Spectral gap of a quantum graph with twelve vertices and twelve wires

The wires are AD, DG, EJ, FH, GL of length 1; AB, EF, FK of length 2; AC, BD, BE, GI of length 3. The Hamiltonian is −d²/dx², with ψ continuous and outgoing slopes that add up to zero at each vertex, so λ₁ = 0. Bound the gap λ₂. How far does it rise when two vertices are merged?

Bounds are rounded outwards (lower ones down, upper ones up). Percentages and ratios come from the printed bounds.

Cutting AC, BE, DG, EF, EJ, FH, FK, GI or GL disconnects the graph, so rearrangement compares it only with an interval of the same length 23 (Nicaise): λ₂ ≥ π²/529 ≥ 0.0186.

From above, take ψ linear on each wire, with A = −4, B = −1, C = −5, D = −5, E = 7, F = 11, G = −6, H = 11, I = −8, J = 7, K = 12, L = −6.

wire | ℓ | ∫ψ′² | ∫ψ | ∫ψ²
AB | 2 | 9/2 | −5 | 14
AC | 3 | 1/3 | −27/2 | 61
AD | 1 | 1 | −9/2 | 61/3
BD | 3 | 16/3 | −9 | 31
BE | 3 | 64/3 | 9 | 43
DG | 1 | 1 | −11/2 | 91/3
EF | 2 | 8 | 18 | 494/3
EJ | 1 | 0 | 7 | 49
FH | 1 | 0 | 11 | 121
FK | 2 | 1/2 | 23 | 794/3
GI | 3 | 4/3 | −21 | 148
GL | 1 | 0 | −6 | 36
all | 23 | 130/3 | 7/2 | 983

With its mean removed, λ₂ ≤ (130/3)/(983 − (7/2)²/23) = 11960/271161 ≤ 0.04411.

On all such functions, ∫ψ′² − 0.042∫ψ² has the diagonal (1.749, 1.055, 0.2913, 2.263, 1.749, 1.93, 2.263, 0.986, 0.2913, 0.986, 0.472, 0.986) and the off-diagonals −1.007 for ℓ = 1, −0.514 for ℓ = 2 and −0.3543 for ℓ = 3. Of its pivots 1.75, 0.904, 0.208, 0.841, 1.49, 1.75, 0.956, 0.402, 0.158, −0.053, 1.81, 0.035, one is negative, so these functions' gap exceeds 0.042. The rest of a general ψ vanishes at the vertices, adds its energy without a cross term, and costs at least π²/9. By Cauchy–Schwarz, 1/λ₂ ≤ 1/0.042 + 9/π², so λ₂ ≥ 0.04045. Dividing the wires into equal elements, the same two arguments give:

length | nodes | lower | upper | width/upper | time
1 | 23 | 0.04273 | 0.04292 | 0.44% | 3 ms
1/2 | 46 | 0.042755 | 0.042802 | 0.11% | 5 ms
1/4 | 92 | 0.042761 | 0.042773 | 0.028% | 7 ms
1/8 | 184 | 0.0427627 | 0.0427657 | 0.0070% | 30 ms

On a wire of length ℓ, a solution of energy k² is fixed by its end values, which allows an exact count. The number of levels below k² is Σ⌊kℓ/π⌋ plus the number of negative Gaussian pivots of the vertex matrix with diagonal Σ cot kℓ and off-diagonals −1/sin kℓ.

Here every kℓ is below π, so only the pivots count.

k | pivots, A to L | count
0.20679 | 8.44, 4.34, 0.990, 3.96, 7.14, 8.46, 4.41, 1.93, 0.717, −0.536, 4.89, 0.00015 | 1
0.2068 | 8.44, 4.34, 0.990, 3.96, 7.14, 8.46, 4.41, 1.93, 0.717, −0.537, 4.88, −0.00036 | 2

The count alone gives 0.0427621 ≤ λ₂ ≤ 0.0427663, and its lower bound is 2.3 times the first one. The elements' best lower and upper bounds are sharper, so in all 0.0427627 ≤ λ₂ ≤ 0.0427657.

Merging is one constraint, so the new gap lies between λ₂ and λ₃. The same count gives λ₃ ≤ 0.1455, and is repeated for eight of the 66 pairs, starting where the trial ψ differs most.

merged | trial ψ at its vertices | new λ₂ ≥ | new λ₂ ≤ | change of midpoint
I with K | −8, 12 | 0.10013 | 0.10014 | +134%
G with H | −6, 11 | 0.13597 | 0.13598 | +218%
E with I | 7, −8 | 0.078621 | 0.078623 | +84%
C with E | −5, 7 | 0.070042 | 0.070043 | +64%
B with G | −1, −6 | 0.051845 | 0.051846 | +21%
F with J | 11, 7 | 0.046913 | 0.046914 | +9.7%
A with C | −4, −5 | 0.043043 | 0.043045 | +0.65%
E with J | 7, 7 | 0.042786 | 0.042787 | +0.05%

Among these, the largest rise is 218%, for G with H.